Two-sided Dirac bounds for a quark with scalar confinement

In the continuum in three dimensions (ħ = c = 1, unit mass), the radial Dirac equations are G′ + κG/r = (1 + S + E − V)F and F′ − κF/r = (1 + S − E + V)G, with V = −0.3/r and S = 0.4 ln(1 + r). The less singular solution is taken at r = 0. Bound the lowest level above −1 for κ = −3, κ = 2 and κ = −4. Errors are relative to E.

Bounds are rounded outwards (lower ones down, upper ones up). Errors come from the printed numbers.

Eliminating F shows that Q = ∫[(G′ + κG/r)²/(1 + S + E − V) + (1 + S − E + V)G²] dr vanishes on an eigenfunction. Its denominator is positive for E > −1, as V ≤ S. Completing the square with any guess y(r) for −F/G gives Q ≥ ∫(1 + y²)(L − E)G² dr, where L = V + ((1 + S)(1 − y²) + y′ − 2κy/r)/(1 + y²). So E ≥ inf L. Since Q falls as E rises, any G with Q < 0 at a trial energy puts a level below it (Talman's minimax). Averages are taken in G². From a simple start, and with coefficients from convex optimization, each step adds the term that does best and can be rounded and proved in interval arithmetic, with near ties going to the shorter formula. A few of the others, picked by rank, are compared with it, using unrounded and uncertified optima. The tables give L at a few radii, the lower bound's error, and the time to round and prove it. Errors are measured from the middle of a validated node count's interval.

Take κ = −3.
1. With y = 0.24, L = V + (0.9424(1 + S) + 1.44/r)/1.0576 ≥ 1.729, tightest at r ≈ 3.8.
2. Adding r/(5 + r) removes 99% of the error. That gain would be 98% as large with e^(−0.2r) and 47% with r/(25 + r²). With y = 0.0743 + 0.3594r/(5 + r), y′ + 6y/r = 0.4458/r + 0.3594(35 + 6r)/(5 + r)² and L ≥ 1.7518, tightest at r ≈ 2.6 and 5.3.
3. Adding r/(4 + r²) removes 64% of the error. That gain would be 83% as large with r e^(−2r) and 16% with r/(2 + r). With y = 0.059 + 0.3772r/(5 + r) + 0.03585r/(4 + r²), y′ + 6y/r = 0.354/r + 0.3772(35 + 6r)/(5 + r)² + 0.03585(28 + 5r²)/(4 + r²)² and L ≥ 1.751939, tightest at r ≈ 2.2 and 4.8.
A node count gives 1.7520182 < E < 1.7520184.
step | L(2) | L(2.8) | L(4) | L(5.5) | L(8) | error | time
1 | 1.813 | 1.746 | 1.730 | 1.751 | 1.807 | 1.3% | 20 ms
2 | 1.75240 | 1.75181 | 1.75192 | 1.75183 | 1.75326 | 0.012% | 0.1 s
3 | 1.751946 | 1.751959 | 1.751963 | 1.751990 | 1.75348 | 0.0045% | 0.3 s
G = r³ e^(−0.82r) has ⟨V + S⟩ ≈ 0.564231 and ⟨0.82²/(2.7573 + S − V)⟩ ≈ 0.193037, whose sum is below 0.7573, so E ≤ 1.7573 (0.30%). G = r³ e^(−1.17√(r² + 16)) has ⟨V + S⟩ ≈ 0.5595004 and ⟨(1.17r/√(16 + r²))²/(2.75219 + S − V)⟩ ≈ 0.1926806, whose sum is below 0.75219, so E ≤ 1.75219 (0.0098%). The Schrödinger equation gives about 1.862, rest mass included, which these bounds exclude even without the node count.

Take κ = 2.
1. With y = −0.25, L = V + (0.9375(1 + S) + 1/r)/1.0625 ≥ 1.58, tightest at r ≈ 2.5.
2. Adding r/(0.5 + r) removes 98% of the error. That gain would be 99.9% as large with 1/(0.2 + r). With y = −4.33 + 4.73r/(0.5 + r), y′ − 4y/r = 17.32/r − 9.46(3 + 8r)/(1 + 2r)² and L ≥ 1.7554, tightest at r ≈ 2.7 and 5.7.
3. Adding e^(−2r) removes 87% of the error. That gain would be 99.8% as large with r/(1 + r²). With y = −4.36 + 4.75995r/(0.5 + r) − 0.95e^(−2r), y′ − 4y/r = 17.44/r − 9.5199(3 + 8r)/(1 + 2r)² + 1.9(2 + r)e^(−2r)/r and L ≥ 1.75787, tightest at r ≈ 2.8 and 5.3.
A node count gives 1.758245 < E < 1.758246.
step | L(1) | L(2.7) | L(4) | L(5.5) | L(8) | error | time
1 | 1.77 | 1.58 | 1.61 | 1.66 | 1.74 | 10% | 20 ms
2 | 1.909 | 1.7557 | 1.7563 | 1.7555 | 1.7588 | 0.16% | 0.2 s
3 | 1.76733 | 1.75788 | 1.75811 | 1.75790 | 1.76144 | 0.021% | 0.3 s
G = r³ e^(−0.81r) has ⟨V + S⟩ ≈ 0.569121 and ⟨(5/r − 0.81)²/(2.7632 + S − V)⟩ ≈ 0.194076, whose sum is below 0.7632, so E ≤ 1.7632 (0.28%). G = r³ e^(−1.15√(r² + 16)) has ⟨V + S⟩ ≈ 0.5641797 and ⟨(5/r − 1.15r/√(16 + r²))²/(2.75845 + S − V)⟩ ≈ 0.1942685, whose sum is below 0.75845, so E ≤ 1.75845 (0.012%).

Take κ = −4.
1. With y = 0.23, L = V + (0.9471(1 + S) + 1.84/r)/1.0529 ≥ 1.833, tightest at r ≈ 4.9.
2. Adding 1/(5 + r) removes 98% of the error. That gain would be 99.8% as large with e^(−0.2r). With y = 0.398 − 1.7288/(5 + r), y′ + 8y/r = 3.184/r − 1.7288(40 + 7r)/(r(5 + r)²) and L ≥ 1.85032, tightest at r ≈ 2.2 and 5.5.
3. Adding r/√(25 + r²) removes 84% of the error. That gain would be 91% as large with e^(−0.05r). With y = 0.47 − 2.103/(5 + r) − 0.04857r/√(25 + r²), y′ + 8y/r = 3.76/r − 2.103(40 + 7r)/(r(5 + r)²) − 0.04857(225 + 8r²)/(25 + r²)^(3/2) and L ≥ 1.85062, tightest at r ≈ 3.5 and 6.4.
A node count gives 1.8506776 < E < 1.8506777.
step | L(2) | L(3.8) | L(5.2) | L(6.8) | L(9) | error | time
1 | 2.019 | 1.845 | 1.834 | 1.851 | 1.889 | 0.96% | 20 ms
2 | 1.85038 | 1.85064 | 1.85034 | 1.85076 | 1.85357 | 0.019% | 0.1 s
3 | 1.85170 | 1.850630 | 1.850649 | 1.850627 | 1.851146 | 0.0031% | 0.2 s
G = r⁴ e^(−0.83r) has ⟨V + S⟩ ≈ 0.665908 and ⟨0.83²/(2.8551 + S − V)⟩ ≈ 0.189089, whose sum is below 0.8551, so E ≤ 1.8551 (0.24%). G = r⁴ e^(−1.17√(r² + 25)) has ⟨V + S⟩ ≈ 0.66103226 and ⟨(1.17r/√(25 + r²))²/(2.85076 + S − V)⟩ ≈ 0.18972323, whose sum is below 0.85076, so E ≤ 1.85076 (0.0044%).

Without the node counts, the best bounds above put E(2) − E(−3) between 0.00568 and 0.00652, which fixes the sign of this spin–orbit splitting, and E(−4) − E(2) between 0.09217 and 0.09289.